Three electrons on a ring with a lattice of six wells

Three electrons (ħ = m = 1) move in the continuum on a ring of circumference 12, with −6 ≤ x ≤ 6, in the potential v(x) = −cos(πx). They have the softened Coulomb repulsion w(r) = 1/√(r² + 0.25) along the chord r = (12/π)|sin(πΔx/12)|. E is the lowest doublet without flux. What does a flux Φ of half a quantum do?

Bounds, including those on w and one-electron levels, are rounded outwards (lower ones down, upper ones up). Gaps come from the printed numbers.

The lowest one-electron levels are:
Φ | orbital | free wavenumber | energy to first order in v | certified at least
0 | 1 | 0 | 0 + 0 | −0.100
0 | 2, 3 | ±(1/6)π | 0.137 + 0 ± 0 | 0.025, 0.025
0 | 4, 5 | ±(1/3)π | 0.548 + 0 ± 0 | 0.379, 0.379
½ | 1, 2 | ±(1/12)π | 0.034 + 0 ± 0 | −0.068, −0.068
½ | 3, 4 | ±(1/4)π | 0.308 + 0 ± 0 | 0.178, 0.178
Dropping w gives E ≥ −2 × 0.100 + 0.025 = −0.175, and w ≥ w(12/π) ≥ 0.259 for each of three pairs raises that to 0.602.

A preliminary trial state gives E ≤ 1.02. Bazley's inequality w ≥ P[P(w + c)⁻¹P]⁻¹P − c holds for any projection P and shift c > 0. If P keeps the orbital products with energy under the cutoff 1.02 + 3c, all others stay at or above 1.02, and a finite matrix gives the bound. Projected singly, the pairs in the orbitals (1,1,2), even or odd under exchange, would trade means for harmonic means:
pair | number | ⟨w⟩ | 1/⟨1/(w + 0.5)⟩ − 0.5
(1,1) even | 1 | 0.571 | 0.456
(1,2) odd | 1.5 | 0.571 − 0.246 ≈ 0.325 | 0.314
(1,2) even | 0.5 | 0.571 + 0.246 ≈ 0.817 | 0.657
First order is about −0.175 + 0.571 + 1.5 × 0.325 + 0.5 × 0.817 ≈ 1.292. The cutoff 2.52 keeps 119 doublets and gives 1.009.

Rayleigh–Ritz gives upper bounds, and gaps are relative to w's effect, 1.19.
c | cutoff | states | lower | upper | gap | time
0.5 | 2.52 | 119 | 1.0099 | 1.0137 | 0.32% | 40 ms
1.5 | 5.52 | 358 | 1.01206 | 1.01265 | 0.050% | 90 ms
3 | 10.02 | 872 | 1.012394 | 1.012491 | 0.0082% | 0.42 s
At the fixed cutoff 5.52, c = 0.075 gives 1.01121, c = 0.75 gives 1.01181, c = 1.5 gives 1.01206 and c = 1.65 gives only the omitted states' 5.52 − 3 × 1.65 = 0.57. Altogether 1.012394 ≤ E ≤ 1.012491.

The same method encloses the other states.
state | bound without w | main orbitals and weight | lower | upper | minus E
lowest quartet at Φ = 0 | −0.050 | degenerate | 0.9963157 | 0.9963222 | [−0.0161753, −0.0160718]
lowest doublet at Φ = ½ | −0.204 | degenerate | 0.982103 | 0.982198 | [−0.030388, −0.030196]
lowest quartet at Φ = ½ | 0.042 | degenerate | 1.0861587 | 1.0861651 | [0.0736677, 0.0737711]
The flux lowers the ground state by between 0.0141177 and 0.0142192. The ground state is a quartet at Φ = 0 and a doublet at Φ = ½.

Other repulsions give:
w | ground state at Φ = 0 | at Φ = ½ | shift
0.1/√(r² + 0.25) | doublet [−0.03164, −0.03157] | doublet [−0.06231, −0.06225] | [−0.03074, −0.03061]
0.25/√(r² + 0.25) | doublet [0.16509, 0.16530] | doublet [0.13442, 0.13463] | [−0.03088, −0.03046]
0.5/√(r² + 0.25) | doublet [0.46463, 0.46498] | doublet [0.43406, 0.43439] | [−0.03092, −0.03024]
1.5/√(r² + 0.25) | quartet [1.50371, 1.50380] | doublet [1.50134, 1.50154] | [−0.00246, −0.00217]